Temple's bound for H₆⁵⁺ as an evenly spaced chain

Nuclei 1–6, each of charge 1, are fixed on the z axis at 0, 1.2, 2.4, 3.6, 4.8 and 6. An electron in ℝ³, at distances r₁, …, r₆ from them, has H = −½Δ − 1/r₁ − … − 1/r₆ in atomic units. We enclose its ground energy E from a trial function's mean ⟨H⟩ and variance σ².

Bounds are rounded outwards (lower ones down, upper ones up), and gaps come from the printed numbers. Each basis's ⟨H⟩ and Eckart's numerator are rounded up, and ρ and Eckart's denominator down.

The point group D∞h makes the sites within {1,6}, {2,5} and {3,4} equivalent. The distances, which the sums use unrounded, are
site | to 1 | to 2 | to 3 | to 4 | to 5 | to 6 | others' charge/distance, summed | ⟨H⟩ in its 1s orbital
1 | 0 | 1.2 | 2.4 | 3.6 | 4.8 | 6 | 1.90 | −2.22
2 | 1.2 | 0 | 1.2 | 2.4 | 3.6 | 4.8 | 2.57 | −2.72
3 | 2.4 | 1.2 | 0 | 1.2 | 2.4 | 3.6 | 2.78 | −2.92

The ground state has no node, so the group leaves it unchanged, and all trial functions below are invariant too. If ρ is at most the next level of that symmetry, then ⟨(H−E)(H−ρ)⟩ ≥ 0, so E ≥ ⟨H⟩ − σ²/(ρ − ⟨H⟩) once ⟨H⟩ < ρ. Birman–Schwinger with N Sturmian shells on each of the 6 sites and a bounded tail certifies these floors under the first three such levels:
N | lowest | second | third | time
2 | −4.21 | −3.85 | −3.35 | 10 ms
4 | −3.43 | −2.76 | −1.98 | 10 ms
6 | −3.31 | −2.53 | −1.62 | 20 ms
8 | −3.29 | −2.47 | −1.56 | 20 ms
12 | −3.29 | −2.45 | −1.54 | 70 ms
20 | −3.279 | −2.435 | −1.537 | 0.4 s
So take ρ = −2.44.

As a first trial function u, add up
e^(−rᵢ²) + e^(−6rᵢ²) for i = 1,6;
5e^(−rᵢ²) + 3e^(−6rᵢ²) for i = 2,5;
e^(−0.2rᵢ²) + 10e^(−rᵢ²) + 5e^(−6rᵢ²) for i = 3,4.
With T = −½Δ and V = T − H, normalized u has ⟨T⟩ = 0.976, ⟨V⟩ = 4.242, ‖Tu‖² = 2.726, 2⟨Tu,Vu⟩ = 11.793 and ⟨V²⟩ = 20.305. So ⟨H⟩ is in [−3.267, −3.266] and σ² = ‖Hu‖² − ⟨H⟩² ≈ 2.726 − 11.793 + 20.305 − 10.672, from unrounded integrals, is at most 0.567, which gives E ≥ −3.267 − 0.567/0.826 ≥ −3.96.

Now give each site Gaussians with exponents 0.05×2.5ʲ, j = 0–31 for s, 1–10 for p, 1–6 for d and 2–4 for f, and keep their combinations of that symmetry; the interval integrals take 8.0 s. Temple uses the Ritz vector, and Lehmann's bound is Temple's maximized over the basis, which grows in j or in angular momentum, whichever gives the smaller σ². The split is the percentage of σ² within 0.08 of a site, from 0.08 to 0.8, and beyond 0.8 (uncertified).
basis | size | ⟨H⟩ | σ² ≤ | split | Temple | Lehmann | its gap/(−E)
s, j≤3 | 12 | −3.214 | 0.890 | 37/53/10 | −4.37 | −4.23 | 31%
s, j≤6 | 21 | −3.275 | 0.402 | 85/15/<1 | −3.76 | −3.71 | 13%
s, j≤10 | 33 | −3.2764 | 0.0834 | 86/13/1 | −3.377 | −3.372 | 2.9%
s, j≤15 | 48 | −3.2764 | 0.0200 | 42/52/6 | −3.301 | −3.298 | 0.66%
sp, j≤15 | 78 | −3.2770 | 0.0113 | 69/26/5 | −3.291 | −3.290 | 0.40%
sp, j≤20 | 93 | −3.27709 | 0.00429 | 20/68/12 | −3.2823 | −3.2819 | 0.15%
spd, j≤20 | 111 | −3.277313 | 0.000790 | 97/2/1 | −3.27826 | −3.27825 | 0.029%
spd, j≤25 | 126 | −3.277313 | 0.000101 | 79/16/5 | −3.27744 | −3.27744 | 0.0039%
spd, j≤31 | 144 | −3.2773137 | 2.73×10⁻⁵ | 22/58/20 | −3.277347 | −3.277345 | 0.00096%
spdf, j≤31 | 153 | −3.2773138 | 2.66×10⁻⁵ | 21/59/20 | −3.277346 | −3.277344 | 0.00092%
In the last row Temple's bound is 2.66×10⁻⁵/0.837 ≈ 3.2×10⁻⁵ under ⟨H⟩, and beats the Sturmian floor −3.279.

Raising the top exponent from 4.5×10⁶ to 4.4×10⁸ divides σ² by 7.8 and lifts Temple's bound by 0.00082, while the unrounded ⟨H⟩ moves by less than 10⁻⁹. A missing cusp costs variance in proportion to (charge × ψ)² at the site. The best ψ has |ψ| = 0.095 at {1,6}, |ψ| = 0.33 at {2,5} and |ψ| = 0.58 at {3,4}, which, counting every site, predicts shares of 2%, 24% and 74%; within 0.08 of the sites, the row spd, j≤20 has 2%, 24% and 74%.

Leaving out some of the 153 functions moves the two unrounded bounds as follows:
left out | ⟨H⟩ rises by | Lehmann falls by
j>10 | 5.8×10⁻⁶ | 0.084
exponents up to 0.125 | 4.5×10⁻⁶ | 2.2×10⁻⁵
p | 9.3×10⁻⁵ | 0.0022
d | 0.00019 | 0.0032
f | 2.0×10⁻⁸ | 5.1×10⁻⁷
those on {1,6} | 0.00065 | 0.00054
those on {2,5} | 0.0079 | 0.011
those on {3,4} | 0.034 | 0.054

The second level's floor from N = 2, −3.85, is under E itself and can't serve as ρ. With ρ = −2.76 from N = 4, Temple's last gap would be 5.1×10⁻⁵ in place of 3.2×10⁻⁵. Ignoring symmetry, ρ couldn't exceed the first excited level, about −2.881 (uncertified), which would widen the gap at least 2.1-fold. Lehmann's method with two levels under ρ = −1.54 gives E ≥ −3.277329. Its floor for the second level of this symmetry, with the second Ritz value, puts that level in [−2.432638, −2.432594], which is [0.844675, 0.844735] above E. By Eckart's inequality, at most (⟨H⟩ − E)/(ρ − E) ≤ 1.6×10⁻⁵/0.837 ≤ 2.0×10⁻⁵ of the last Ritz vector's squared norm lies outside the true state. Altogether −3.277329 ≤ E ≤ −3.2773138.